Two-sided Dirac bounds for a muon bound to a uniformly charged Ba nucleus

In the continuum in three dimensions (ħ = c = 1, unit mass), the radial Dirac equations are G′ + κG/r = (1 + E − V)F and F′ − κF/r = (1 − E + V)G, with V = −0.409(3 − r²/10.89)/6.6 for r < 3.3 and −0.409/r beyond. This models a fixed nucleus with Z = 56, with rounded parameters and no other forces, and mc² is taken as 105.7 MeV. Bound the lowest level above −1 for κ = −1 (1s1/2), κ = −2 (2p3/2) and κ = 1 (2p1/2). Errors are relative to the binding energy 1 − E.

Bounds are rounded outwards (lower ones down, upper ones up). Errors come from the printed numbers.

Eliminating F shows that Q = ∫[(G′ + κG/r)²/(1 + E − V) + (1 − E + V)G²] dr vanishes on an eigenfunction. Its denominator is positive for E > −1, as V ≤ 0. Completing the square with any guess y(r) for −F/G gives Q ≥ ∫(1 + y²)(L − E)G² dr, where L = V + (1 − y² + y′ − 2κy/r)/(1 + y²). So E ≥ inf L. Since Q falls as E rises, any G with Q < 0 at a trial energy under 1 puts a level below it (Talman's minimax). Averages are taken in G². From a simple start, and with coefficients from convex optimization, each step adds the term that does best and can be rounded and proved in interval arithmetic, with near ties going to the shorter formula. A few of the others, picked by rank, are compared with it, using unrounded and uncertified optima. The tables give L at a few radii, the lower bound's error, and the time to round and prove it. Errors are measured from the middle of a validated node count's interval.

Take κ = −1 (1s1/2). As V ≥ −0.409/r, E ≥ √(1 − 0.409²) ≥ 0.9125 (50%).
1. With y = 0.16, L = V + (0.9744 + 0.32/r)/1.0256 ≥ 0.9193, tightest at r ≈ 3.0.
2. Adding e^(−0.5r) removes 76% of the error. That gain would be 91% as large with r/(25 + r²) and 35% with 1/(5 + r). With y = 0.171 − 0.17e^(−0.5r), y′ + 2y/r = 0.342/r + 0.085(r − 4)e^(−0.5r)/r and L ≥ 0.9362, tightest at r ≈ 3.1 and 8.4.
3. Adding 1/(0.5 + r) removes 55% of the error. That gain would be 95% as large with e^(−2r) and 6.1% with r/(25 + r²). With y = 0.15 − 0.313e^(−0.5r) + 0.129/(0.5 + r), y′ + 2y/r = 0.3/r + 0.1565(r − 4)e^(−0.5r)/r + 0.516(1 + r)/(r(1 + 2r)²) and L ≥ 0.9391, tightest at r ≈ 2.9 and 7.7.
A node count gives 0.9414746 < E < 0.9414747.
step | L(0.9) | L(2.6) | L(4.7) | L(7.9) | L(10) | error | time
1 | 1.1155 | 0.9226 | 0.9294 | 0.9378 | 0.9404 | 38% | 20 ms
2 | 1.0035 | 0.9392 | 0.9384 | 0.9364 | 0.9366 | 9.0% | 0.1 s
3 | 0.9434 | 0.9400 | 0.9422 | 0.9392 | 0.9402 | 4.1% | 0.2 s
G = r e^(−0.26r) has ⟨V⟩ ≈ −0.090107 and ⟨0.26²/(1.9432 − V)⟩ ≈ 0.033262, whose sum is below −0.0568, so E ≤ 0.9432 (2.9%). G = r e^(−0.32√(r² + 6.25)) has ⟨V⟩ ≈ −0.09504327 and ⟨(0.32r/√(6.25 + r²))²/(1.941548 − V)⟩ ≈ 0.03659110, whose sum is below −0.058452, so E ≤ 0.941548 (0.13%). The Schrödinger equation gives about 0.941869, rest mass included, which these bounds exclude even without the node count.

Take κ = −2 (2p3/2). As V ≥ −0.409/r, E ≥ √(1 − (0.409/2)²) ≥ 0.97886 (1.1%).
1. With y = 0.10334, y′ + 4y/r = 0.41336/r and L ≥ 0.97886, tightest at r ≈ 3.3.
A node count gives 0.97909460 < E < 0.97909461.
step | L(3) | L(6.8) | L(11) | L(18) | L(30) | error | time
1 | 0.98050 | 0.97887 | 0.97887 | 0.97887 | 0.97887 | 1.1% | 20 ms
G = r² e^(−0.2r) has ⟨V⟩ ≈ −0.04068913 and ⟨0.2²/(1.979118 − V)⟩ ≈ 0.01980617, whose sum is below −0.020882, so E ≤ 0.979118 (0.11%). G = r² e^(−0.206√(r² + 1.44)) has ⟨V⟩ ≈ −0.041520800 and ⟨(0.206r/√(1.44 + r²))²/(1.9790993 − V)⟩ ≈ 0.020620096, whose sum is below −0.0209007, so E ≤ 0.9790993 (0.022%).

Take κ = 1 (2p1/2).
1. With y = −1.386/r + 0.097, y′ − 2y/r = 4.158/r² − 0.194/r and L ≥ 0.97775, tightest at r ≈ 9.0.
2. Adding r/(25 + r²) removes 61% of the error. That gain would be 94% as large with e^(−0.1r). With y = −1.386/r + 0.1044 − 0.089r/(25 + r²), y′ − 2y/r = 4.158/r² − 0.2088/r + 0.089(25 + 3r²)/(25 + r²)² and L ≥ 0.97819, tightest at r ≈ 3.3 and 7.6.
A node count gives 0.97847680 < E < 0.97847681.
step | L(3) | L(6.5) | L(11) | L(17) | L(30) | error | time
1 | 0.98080 | 0.97807 | 0.97785 | 0.97844 | 0.97938 | 3.4% | 70 ms
2 | 0.97936 | 0.97821 | 0.97821 | 0.97820 | 0.97822 | 1.3% | 0.3 s
G = r² e^(−0.21r) has ⟨V⟩ ≈ −0.04268533 and ⟨(3/r − 0.21)²/(1.978495 − V)⟩ ≈ 0.02118002, whose sum is below −0.021505, so E ≤ 0.978495 (0.085%). G = r² e^(−0.213√(r² + 1.44)) has ⟨V⟩ ≈ −0.042881318 and ⟨(3/r − 0.213r/√(1.44 + r²))²/(1.9784857 − V)⟩ ≈ 0.021367008, whose sum is below −0.0215143, so E ≤ 0.9784857 (0.041%).

Without the node counts, the best bounds above put E(−2) − E(−1) between 3.94 and 4.23 MeV, and E(1) − E(−2) between −0.097 and −0.039 MeV, which fixes the sign of this spin–orbit splitting.